Freezing one spin at a time: a lower bound for a 12-site piece of the triangular lattice in the Hubbard model

The sites, with one orbital each, lie on a triangular grid:

               1   2
 3   4   5   6   7   8   9
  10          11  12

The 18 nearest-neighbour bonds are 1–2, 3–4–…–9, 11–12, 1–6, 1–7, 2–7, 2–8, 3–10, 4–10, 6–11, 7–11, 7–12 and 8–12. The Hamiltonian is H = −t Σ hᵢⱼ + U Σ nᵢ↑nᵢ↓, where hᵢⱼ = Σσ (c†ᵢσ cⱼσ + h.c.) hops along a bond. Here t = 1 and U = 6, so energies are in units of t.

We bound E₀, the lowest energy of this finite lattice model with six electrons, from below using only 12×12 matrices.

Bounds are rounded outwards (lower ones down, upper ones up), unless marked “about”. Gaps and percentages come from the printed numbers.

The one-electron levels are −3.71377, −2.20768, −1.44603, −1, −0.52406, 0.15678, 1 (twice), 1.15739, 1.52332, 1.84530 and 2.20876, so six free electrons close a shell below a gap of 0.44603. Minimizing the one-body part and the interaction separately gives about −14.73. From above, the best determinant found, with Sᶻ = 1, gives −10.648 and a Lanczos vector of spin 1 over 48,400 determinants gives E₀ ≤ −11.932, a correlation energy of 1.284.

Every multiplet has a state with three electrons of each spin. Write H = H↑ + H↓, where H↑ has the up spins' one-body terms and half of the interaction. The down electrons don't move in H↑ (a Falicov–Kimball model), so its minimum is found by freezing them on three sites, raising those by 3, and filling the lowest three levels. H↓ has the same minimum. There are 220 patterns, in 115 symmetry classes, and all were bounded in interval arithmetic in <0.01 s. These are the lowest eight and the highest two. A bond is cut if just one of its ends holds a frozen electron.

frozen on | equivalent patterns | bonds cut | moving electrons there | energy ≥
{2, 9, 11} | 2 | 7 | 0.11 | −6.7416
{1, 2, 9} | 2 | 5 | 0.10 | −6.7178
{1, 5, 9} | 2 | 6 | 0.09 | −6.6975
{2, 5, 9} | 2 | 6 | 0.09 | −6.6968
{1, 9, 11} | 1 | 7 | 0.12 | −6.6724
{2, 5, 11} | 2 | 8 | 0.12 | −6.6377
{1, 2, 5} | 2 | 6 | 0.12 | −6.6110
{2, 5, 12} | 1 | 8 | 0.14 | −6.5646
{4, 7, 8} | 1 | 11 | 0.29 | −5.4138
{4, 6, 7} | 1 | 11 | 0.29 | −5.4015

With {2, 9, 11} frozen, the filled levels are −3.273, −2.196 and −1.273, and the next is −0.389. Before rounding, the filled levels add up to the table's first energy, so E₀ ≥ 2×(−6.7416) = −13.4832. That closes 45% of the distance from −14.73 to the upper bound and leaves 121% of the correlation energy.

Nothing yet makes the frozen and the moving electrons share one density, as the two spins do at Sᶻ = 0 in any multiplet. Adding Σ wᵢ(nᵢ↑ − nᵢ↓) to H↑ and subtracting it from H↓ leaves H unchanged, and keeps the halves mirror images. A moving electron now pays wᵢ and a frozen one −wᵢ. The table gives mean densities per spin and site for the pattern above, each rounded on its own, and tuned values of w, with w₁ = 0.

equivalent sites | frozen | moving | trial state | w
1, 11 | 1/2 | 0.14 | 0.26 | 0
2, 12 | 1/2 | 0.17 | 0.26 | −0.01
3, 10 | 0 | 0.30 | 0.27 | −0.01
4 | 0 | 0.37 | 0.31 | 0.23
5 | 0 | 0.25 | 0.19 | −0.09
6 | 0 | 0.43 | 0.25 | 0.12
7 | 0 | 0.35 | 0.28 | 0.24
8 | 0 | 0.37 | 0.26 | 0.16
9 | 1 | 0.02 | 0.14 | −0.21

lowest patterns now | bonds cut | filled levels' sum ≥ | Σw over the pattern | energy ≥
{5, 6, 8} | 8 | −6.1350 | 0.19 | −6.3250
{2, 5, 11} | 8 | −6.4235 | −0.1 | −6.3235
{1, 2, 11} | 7 | −6.3320 | −0.01 | −6.3220
{1, 2, 4} | 7 | −6.1003 | 0.22 | −6.3203
{6, 8, 9} | 7 | −6.2501 | 0.07 | −6.3201
{1, 2, 12} | 7 | −6.3394 | −0.02 | −6.3194

So E₀ ≥ 2×(−6.3250) = −12.6500, and the gap shrinks by 54%, to 56% of the correlation energy. For other U and electron numbers N the same steps give:

U | N | a lowest pattern at w = 0 | bonds cut | E₀ ≥ | with tuned w | E₀ ≤ (determinant)
−4 | 6 | {4, 6, 8} | 11 | −20.922 | −20.357 | −18.763
0.5 | 6 | {2, 9, 11} | 7 | −14.534 | −14.344 | −14.306
2 | 6 | {2, 9, 11} | 7 | −14.108 | −13.477 | −13.051
4 | 6 | {2, 9, 11} | 7 | −13.739 | −12.931 | −11.681
8 | 6 | {2, 9, 11} | 7 | −13.294 | −12.449 | −9.890
16 | 6 | {1, 2, 9} | 5 | −12.931 | −12.066 | −8.734
6 | 2 | {3} | 2 | −7.428 | −6.849 | −6.510
6 | 4 | {5, 9} | 3 | −11.515 | −10.722 | −9.726
6 | 8 | {3, 5, 9, 10} | 5 | −13.571 | −12.924 | −10.199
6 | 10 | {2, 3, 7, 9, 12} | 11 | −11.551 | −11.219 | −8.419
6 | 12 | {1, 3, 4, 7, 8, 11} | 13 | −7.941 | −7.179 | −4.501